Electrons at fillings 1/9, 3/10 and 4/9 of the n = 1 Landau level, with softened Coulomb repulsion

Spin-polarized electrons on the infinite plane are confined to the n = 1 Landau level, with ν particles per flux quantum. Lengths are in magnetic lengths ℓ, and energies in e²/ℓ. The Coulomb law is softened over a length 3. The pair potential is v(r) = 1/√(r² + 9), with transform v̂(k) = 2π exp(−3k)/k. The level's form factor is F = 1 − (1/2)x, with x = k². We bound ε, the least interaction energy per particle less the uniform mean field, in this projected model.

Bounds are rounded outwards: lower ones and their terms down, and upper ones (the trial states' energies) up. Gaps and percentages come from the printed numbers.

The guiding centres Rⱼ have a structure factor s = ⟨|Σⱼ exp(ik·Rⱼ)|²⟩/N ≥ 0, averaged over angles and without the mean density's peak. Write x = k² and [f] = ∫s f exp(−x/2) dx. A particle has on average aₘ = 2ν − 2(−1)ᵐ + [Lₘ] ≥ 0 partners of relative angular momentum m, with Laguerre's Lₘ(x). The statistics make aₘ = 0 for even m. With U = (1 − (1/2)x)² v̂/(4π), ε = ε₀ + [U]/2, where ε₀ = −½∫U exp(−x/2) dx = −0.133527, rounded down. Since s ≥ 0, any W ≤ U has [W] ≤ [U]. A certificate is a W whose moment the constraints bound from below. Interval arithmetic proves each inequality for all x > 0.

Those are the pair constraints. For three-fermion operators O, ⟨O†O + OO†⟩ ≥ 0 gives matrix conditions on the same unknowns. T2 is for a pair with odd m and a hole with angular momentum j about it, up to some m + j. Its diagonal is aₘ/4 + [ψ] ≥ 1, where ψ = 2(i!/(i + l)!) xˡ Lᵢ⁽ˡ⁾(x)² exp(−x/2), i = min(m, j) and l = |m − j|. T1 is for three particles, up to some total angular momentum, and starts with 3a₁ + a₃ ≥ 16 − 16/(3ν).

ν = 1/9.
W = 0.0216L₀ + 0.01653L₁ + 0.0114L₂ + 0.00772L₃ + 0.0047L₄ + 0.00273L₅ + 0.00127L₆ + 0.00051L₇ = 0.06646 − 0.10613x + 0.11982x²/2 − 0.09707x³/6 + 0.05525x⁴/24 − 0.02106x⁵/120 + 0.00484x⁶/720 − 0.00051x⁷/5040 ≤ U

x | 0.5 | 1 | 2 | 3.9 | 7 | 9.5 | 15
U | 0.04768 | 0.00622 | 0 | 0.00061 | 0.00042 | 0.00022 | 0.00005
W | 0.02649 | 0.00619 | −0.00395 | 0.00060 | −0.00483 | −0.00024 | −0.09399

So [W] = 0.02296 − 0.13292ν + 0.01653a₁ + 0.00772a₃ + 0.00273a₅ + 0.00051a₇, and ε ≥ −0.133527 + 0.004095 = −0.129432.

ν = 3/10. No short certificate was found that gains much.

ν = 4/9. No short certificate was found that gains much.

Upper bounds come from Hartree–Fock states. Uniform occupation gives νε₀, and each density wave adds its direct energy less its exchange.

State | ν = 1/9 | ν = 3/10 | ν = 4/9
uniform occupation | −0.01483 | −0.0400 | −0.0593
stripes | −0.10715 (period 7.7) | −0.1215 (period 6) | −0.1251 (period 5.7)
triangular Wigner crystal | −0.12383 | −0.1278 | −0.1278
triangular crystal of 2-particle bubbles | −0.10107 | −0.1268 | −0.1282
triangular crystal of 3-particle bubbles | – | −0.1216 | −0.1275

Optimized lower bounds follow, first from the pair constraints up to a given m, and last with one group of them left out.

Constraints | ν = 1/9 | ν = 3/10 | ν = 4/9 | Time
s ≥ 0 alone | −0.13353 | −0.1336 | −0.1336 | –
m ≤ 1 | −0.13353 | −0.1336 | −0.1336 | 0.05 s
m ≤ 3 | −0.13281 | −0.1336 | −0.1336 | 0.06 s
m ≤ 5 | −0.13100 | −0.1335 | −0.1336 | 0.1 s
m ≤ 7 | −0.12940 | −0.1335 | −0.1336 | 0.1 s
m ≤ 11 | −0.12781 | −0.1335 | −0.1336 | 0.1 s
m ≤ 15 | −0.12753 | −0.1335 | −0.1336 | 0.2 s
m ≤ 19 | −0.12753 | −0.1335 | −0.1336 | 0.2 s
pairs and T1 to 15 | −0.12753 | −0.1335 | −0.1335 | 0.3 s
pairs and T2 to 4 | −0.12753 | −0.1335 | −0.1335 | 0.2 s
pairs and T2 to 10 | −0.12753 | −0.1334 | −0.1335 | 0.5 s
pairs and T1 to 15 and T2 to 16 | −0.12751 | −0.1332 | −0.1333 | 1.7 s
m ≤ 19 without the statistics' zeros | −0.12753 | −0.1335 | −0.1336 | –
m ≤ 19 without aₘ ≥ 0 | −0.13352 | −0.1336 | −0.1336 | –

With gaps relative to the best trial state's gain over uniform occupation:
At ν = 1/9, −0.12751 ≤ ε ≤ −0.12383 (3.4%); T1 and T2 close 0.54% of the gap that pairs leave.
At ν = 3/10, −0.1332 ≤ ε ≤ −0.1278 (6.2%); T1 and T2 close 5.3% of the gap that pairs leave.
At ν = 4/9, −0.1333 ≤ ε ≤ −0.1282 (7.4%); T1 and T2 close 5.6% of the gap that pairs leave.